Building a superpotential for the field of an exponential charge, one function at a time

In the continuum in three dimensions, H = −½∇² + V(r) in atomic units, with V(r) = −1/r + (1/r + 0.25)e^(−0.5r). Bound the lowest level E with ℓ = 0 and with ℓ = 1 by factorizing H. Errors are relative to the binding energy.

Bounds are rounded outwards (lower ones down, upper ones up). Errors come from the printed numbers, unless stated otherwise.

For ℓ = 0 and any φ(r), let A = d/dr − 1/r + φ. On reduced radial functions H = ½A†A + L, where L = V + ½(φ′ + 2φ/r − φ²), so E ≥ inf L (Barta), as A†A ≥ 0. If the solution of Au = 0 has a finite norm and energy, it gives the upper bound ⟨L⟩. Maximizing inf L is a convex problem. Of 27 candidate terms, each step adds the one that does best and can be rounded and proved in interval arithmetic, with near ties going to the shorter formula. A few of the others, picked by rank, are compared with it, using unrounded and uncertified optima. The tables give each step's bounds, L at a few radii, and the time to round and prove the lower bound. Errors are measured from the middle of the node count's interval.

1. Alone, r/√(25 + r²) leaves an error of 1.9%. Using r/(25 + r²) instead would make it 6.3 times as large, and using r e^(−0.2r) instead would make it 6.4 times as large. With φ = 0.4r/√(25 + r²), L = −1/r + 0.6/√(25 + r²) + e^(−0.5r)/r + 0.25e^(−0.5r) − 0.08r²/(25 + r²) − 0.2r²/(25 + r²)^(3/2) ≥ −0.1324, tightest at r ≈ 4.7. Here u = r exp(−0.4√(25 + r²)).
2. Adding r e^(−0.05r) removes 79% of the error. That gain would be 69% as large with r/(400 + r²), under 1% with 1/√r and under 1% with a constant. With φ = 0.28r/√(25 + r²) + 0.02395r e^(−0.05r), L = −1/r + 0.035925e^(−0.05r) − 0.00059875r e^(−0.05r) − 0.00028680125r²e^(−0.1r) + 0.42/√(25 + r²) − 0.006706r²e^(−0.05r)/√(25 + r²) + e^(−0.5r)/r + 0.25e^(−0.5r) − 0.0392r²/(25 + r²) − 0.14r²/(25 + r²)^(3/2) ≥ −0.13048, tightest at r ≈ 0.37 and 6.2. Here u = r exp(−0.28√(25 + r²) + 9.58e^(−0.05r) + 0.479r e^(−0.05r)).
3. Adding r e^(−0.25r²) removes 85% of the error. That gain would be 89% as large with r e^(−0.2r), 82% with 1/(20 + r) and 75% with 1/r. With φ = 0.2648r/√(25 + r²) + 0.02603r e^(−0.05r) + 0.00146r e^(−0.25r²), φ′ = 6.62/(25 + r²)^(3/2) + 0.0013015(20 − r)e^(−0.05r) + 0.00073(2 − r²)e^(−0.25r²) and L ≥ −0.130051, tightest at r ≈ 2.5, 4.5 and 14.
4. Adding r e^(−0.04r²) removes 72% of the error. That gain would be 87% as large with r/√(400 + r²). With φ = 0.283r/√(25 + r²) + 0.02342r e^(−0.05r) + 0.00157r e^(−0.25r²) − 0.001203r e^(−0.04r²), φ′ = 7.075/(25 + r²)^(3/2) + 0.001171(20 − r)e^(−0.05r) + 0.000785(2 − r²)e^(−0.25r²) + 0.00004812(2r² − 25)e^(−0.04r²) and L ≥ −0.129995, tightest at r ≈ 0.75, 2.3 and 5.8.
5. Adding r/√(4 + r²) removes 56% of the error. That gain would be 89% as large with r e^(−0.5r). With φ = 0.285r/√(25 + r²) + 0.0225r e^(−0.05r) + 0.00097r e^(−0.25r²) − 0.001953r e^(−0.04r²) + 0.00376r/√(4 + r²), φ′ = 7.125/(25 + r²)^(3/2) + 0.001125(20 − r)e^(−0.05r) + 0.000485(2 − r²)e^(−0.25r²) + 0.00007812(2r² − 25)e^(−0.04r²) + 0.01504/(4 + r²)^(3/2) and L ≥ −0.1299828, tightest at r ≈ 2.7, 4.9 and 9.2.

A validated node count gives −0.129973293 < E < −0.129973292.
step | lower | error | upper | error | L(0.8) | L(2.6) | L(4.6) | L(7.3) | L(10) | time
1 | −0.1324 | 1.9% | −0.12984 | 0.10% | −0.1290 | −0.1298 | −0.1324 | −0.1290 | −0.1223 | 10 ms
2 | −0.13048 | 0.39% | −0.1299717 | 0.0012% | −0.13017 | −0.12915 | −0.13020 | −0.13041 | −0.13023 | 30 ms
3 | −0.130051 | 0.060% | −0.12997318 | 0.000087% | −0.130024 | −0.130050 | −0.130048 | −0.129798 | −0.129757 | 80 ms
4 | −0.129995 | 0.017% | −0.129973279 | 0.000010% | −0.129992 | −0.129990 | −0.129969 | −0.129972 | −0.129980 | 0.1 s
5 | −0.1299828 | 0.0073% | −0.129973264 | 0.000022% | −0.1299786 | −0.1299825 | −0.1299819 | −0.1299684 | −0.1299757 | 0.2 s

Refitting without one term multiplies the final unrounded error by 200 (r/√(25 + r²)), 25 (r e^(−0.05r)), 4.6 (r e^(−0.25r²)), 5.9 (r e^(−0.04r²)) and 2.3 (r/√(4 + r²)). At step 5 the dual optimum (uncertified), the lowest-energy distribution that these terms can't rule out, puts probabilities 0.04, 0.29, 0.49 and 0.18 at r ≈ 0.816, 2.68, 5.04 and 9.14. Its ⟨r⟩ ≈ 4.92 and ⟨V⟩ ≈ −0.169 compare with the true 4.94 and −0.169.

For ℓ = 1, L = V + ½(φ′ + 4φ/r − φ²).

1. Alone, r/√(25 + r²) leaves an error of 2.5%. Using r e^(−0.1r) instead would make it 1.5 times as large, and using r/(100 + r²) instead would make it 2.4 times as large. With φ = 0.36r/√(25 + r²), L = −1/r + 0.9/√(25 + r²) + e^(−0.5r)/r + 0.25e^(−0.5r) − 0.0648r²/(25 + r²) − 0.18r²/(25 + r²)^(3/2) ≥ −0.0832, tightest at r ≈ 7.3. Here u = r² exp(−0.36√(25 + r²)).
2. Adding r e^(−0.05r) removes 88% of the error. That gain would be 91% as large with r/(400 + r²). With φ = 0.256r/√(25 + r²) + 0.01646r e^(−0.05r), L = −1/r + 0.04115e^(−0.05r) − 0.0004115r e^(−0.05r) − 0.0001354658r²e^(−0.1r) + 0.64/√(25 + r²) − 0.00421376r²e^(−0.05r)/√(25 + r²) + e^(−0.5r)/r + 0.25e^(−0.5r) − 0.032768r²/(25 + r²) − 0.128r²/(25 + r²)^(3/2) ≥ −0.08142, tightest at r ≈ 6.4 and 16. Here u = r² exp(−0.256√(25 + r²) + 6.584e^(−0.05r) + 0.3292r e^(−0.05r)).
3. Adding r e^(−0.1r) removes 61% of the error. That gain would be 82% as large with r/√(400 + r²). With φ = 0.2r/√(25 + r²) + 0.0188r e^(−0.05r) + 0.0096r e^(−0.1r), φ′ = 5/(25 + r²)^(3/2) + 0.00094(20 − r)e^(−0.05r) + 0.00096(10 − r)e^(−0.1r) and L ≥ −0.081276, tightest at r ≈ 5.7 and 12.

A validated node count gives −0.081183756 < E < −0.081183755.
step | lower | error | upper | error | L(2) | L(4.9) | L(7.7) | L(11) | L(20) | time
1 | −0.0832 | 2.5% | −0.081140 | 0.054% | −0.0705 | −0.0807 | −0.0831 | −0.0811 | −0.0755 | 10 ms
2 | −0.08142 | 0.29% | −0.08118328 | 0.00059% | −0.07983 | −0.08116 | −0.08132 | −0.08116 | −0.08093 | 40 ms
3 | −0.081276 | 0.11% | −0.0811823 | 0.0018% | −0.080954 | −0.081245 | −0.081208 | −0.081258 | −0.07872 | 60 ms

At step 3 the dual optimum (uncertified), the lowest-energy distribution that these terms can't rule out, puts probabilities 0.58 and 0.42 at r ≈ 5.52 and 11.7. Its ⟨r⟩ ≈ 8.12 and ⟨V⟩ ≈ −0.125 compare with the true 8.09 and −0.125.

These factorizations alone put the excitation energy between 0.04869 and 0.04880.